Consistent marginals for the spin-½ XXZ bond-alternating chain with a field along x

Each cell n ∈ ℤ has spins aₙ and bₙ of length ½ (ħ = 1), and

H = Σₙ [aˣₙbˣₙ + aʸₙbʸₙ + 1.5 (aᶻₙbᶻₙ + bˣₙaˣₙ₊₁ + bʸₙaʸₙ₊₁) + 2.25 bᶻₙaᶻₙ₊₁ − 1.5 (aˣₙ + bˣₙ)].

Bound the ground-state energy per cell, e, by requiring a cluster's density matrix to look translation invariant.

Gaps and percentages come from the printed, rounded numbers, unless stated otherwise.

On the consecutive sites b₁, a₂, b₂, a₃ (written b₁…a₃), sharing each term equally among its copies gives

K = aˣ₂bˣ₂ + aʸ₂bʸ₂ + (3/2) aᶻ₂bᶻ₂ + (3/4) (bˣ₁aˣ₂ + bʸ₁aʸ₂ + bˣ₂aˣ₃ + bʸ₂aʸ₃) + (9/8) (bᶻ₁aᶻ₂ + bᶻ₂aᶻ₃) − (3/4) (aˣ₂ + aˣ₃ + bˣ₁ + bˣ₂),

whose translates add up to H. The lowest of the 16 levels of K is −1.8027. So e ≥ −1.803 (bounds are verified and rounded outwards). Averaged over translations, the true state has the same reduced density matrix (marginal) on b₁a₂ and b₂a₃, and minimizing ⟨K⟩ under that condition raises the bound to −1.602. To see what matters, each row below requires one more operator to have the same mean on all its copies in the cluster. Each was picked for its gain and simplicity, from up to 13 tried at that step.

operator | copies' means in the previous optimal density matrix | e ≥ | part of the full gain so far
aˣₙ | 0.06, 0.44 | −1.709 | 47%
bˣₙ | 0.46, −0.03 | −1.602 | 100%

The multipliers of these conditions add terms that cancel between translates. Rounded, they give the certificate

K′ = aˣ₂bˣ₂ + aʸ₂bʸ₂ + 1.5 aᶻ₂bᶻ₂ + 0.75 (bˣ₁aˣ₂ + bʸ₁aʸ₂) + 0.75 (bˣ₂aˣ₃ + bʸ₂aʸ₃) + 1.125 bᶻ₁aᶻ₂ + 1.125 bᶻ₂aᶻ₃ − 1.05 aˣ₂ − 0.45 aˣ₃ − 0.45 bˣ₁ − 1.05 bˣ₂.

The lowest of the 16 levels of K′ is −1.6114. So e ≥ −1.612. The last row's −1.602 uses the multipliers before rounding, in a separate certificate.

On b₁…a₄, equal shares give −1.693, and equal marginals on b₁…a₃ and b₂…a₄ give −1.580.

operator | copies' means in the previous optimal density matrix | e ≥ | part of the full gain so far | lost if only this row is dropped (from unrounded values)
aˣₙ | −0.04, 0.19, 0.34 | −1.644 | 43% | 5%
bˣₙ | 0.36, 0.05, 0.01 | −1.604 | 79% | 5%
aˣₙbˣₙaˣₙ₊₁ | −0.046, −0.089 | −1.588 | 93% | 0.6%
bˣₙaˣₙ₊₁bˣₙ₊₁ | −0.069, −0.051 | −1.585 | 96% | 0.6%
bˣₙaˣₙ₊₁ | −0.081, −0.072, −0.081 | −1.583 | 97% | 2%
bᶻₙaᶻₙ₊₁ | −0.173, −0.167, −0.173 | −1.582 | 98% | 0.8%

Rounded, the multipliers of these conditions give

K″ = 0.5 (aˣ₂bˣ₂ + aʸ₂bʸ₂) + 0.5 (aˣ₃bˣ₃ + aʸ₃bʸ₃) + 0.75 aᶻ₂bᶻ₂ + 0.75 aᶻ₃bᶻ₃ + 0.5 (bˣ₁aˣ₂ + bʸ₁aʸ₂) + 0.5 (bˣ₂aˣ₃ + bʸ₂aʸ₃) + 0.5 (bˣ₃aˣ₄ + bʸ₃aʸ₄) + 0.6 bᶻ₁aᶻ₂ + 1.05 bᶻ₂aᶻ₃ + 0.6 bᶻ₃aᶻ₄ − 0.5 aˣ₂ − 0.85 aˣ₃ − 0.15 aˣ₄ − 0.15 bˣ₁ − 0.85 bˣ₂ − 0.5 bˣ₃ + 0.25 aˣ₂bˣ₂aˣ₃ − 0.25 aˣ₃bˣ₃aˣ₄ − 0.25 bˣ₁aˣ₂bˣ₂ + 0.25 bˣ₂aˣ₃bˣ₃ − 0.3 bˣ₁aˣ₂ + 0.6 bˣ₂aˣ₃ − 0.3 bˣ₃aˣ₄.

The lowest of the 64 levels of K″ is −1.5874. So e ≥ −1.588. The last row's −1.582 uses the multipliers before rounding, and the full −1.580 uses all the conditions, in separate certificates.

Matrix-product states of bond dimension χ give e ≤ −1.526 (χ = 2), −1.536 (χ = 4) and −1.537 (χ = 8 to 32). The best product state found has −1.298, so the correlation energy is about 0.239. The table's three lower bounds impose no condition, equal means for the terms of H, and equal marginals. The gap from the third to −1.537 is given relative to the correlation energy.

best cluster tried of each length | states | no condition | terms of H | marginals | gap | time
a₁b₁a₂ | 8 | −1.854 | −1.801 | −1.801 | 110% | 0.3 s
b₁…a₃ | 16 | −1.803 | −1.602 | −1.602 | 27% | 0.02 s
a₁…a₃ | 32 | −1.708 | −1.599 | −1.598 | 26% | 0.03 s
b₁…a₄ | 64 | −1.693 | −1.580 | −1.580 | 18% | 0.06 s
a₁…a₄ | 128 | −1.636 | −1.565 | −1.563 | 11% | 0.3 s
a₁…b₄ | 256 | −1.794 | −1.564 | −1.563 | 11% | 4 s

Hence −1.563 ≤ e ≤ −1.537. The lower bound comes from the marginals on a₁…b₄, by a separate certificate that is not printed. On a₁…b₄, operators outside H close 4% of the gap left at −1.564.

uncertified mean | optimum on 4 spins | on 8 | trial state
aˣₙbˣₙ + aʸₙbʸₙ | −0.211 | −0.179 | −0.151
aᶻₙbᶻₙ | −0.162 | −0.149 | −0.148
bˣₙaˣₙ₊₁ + bʸₙaʸₙ₊₁ | −0.228 | −0.252 | −0.229
bᶻₙaᶻₙ₊₁ | −0.171 | −0.180 | −0.179
aˣₙ | 0.140 | 0.126 | 0.139
bˣₙ | 0.140 | 0.126 | 0.139

The optimum has entropy 0.99 bits on b₁…a₃ but 1.18 on b₁a₂, a drop that no translation-invariant state can have. On a₁…b₄ the drop is 1.4 bits.

With coefficient g on O = aˣₙ + bˣₙ, equal marginals within a₁…a₄ and freshly optimized trial states with χ ≤ 16 give:

g | e ≥ | e ≤ | product state | gap | ⟨O⟩ at the optimum | in the trial state
−0.375 | −1.4181 | −1.4088 | −0.9600 | 2.1% | 0.003 | 0.002
−0.75 | −1.4200 | −1.4108 | −1.0275 | 2.4% | 0.019 | 0.013
−1.5 | −1.563 | −1.537 | −1.298 | 11% | 0.259 | 0.279
−2.25 | −1.849 | −1.829 | −1.748 | 25% | 0.463 | 0.514
−3 | −2.38827 | −2.38786 | −2.37750 | 4.0% | 0.988 | 0.990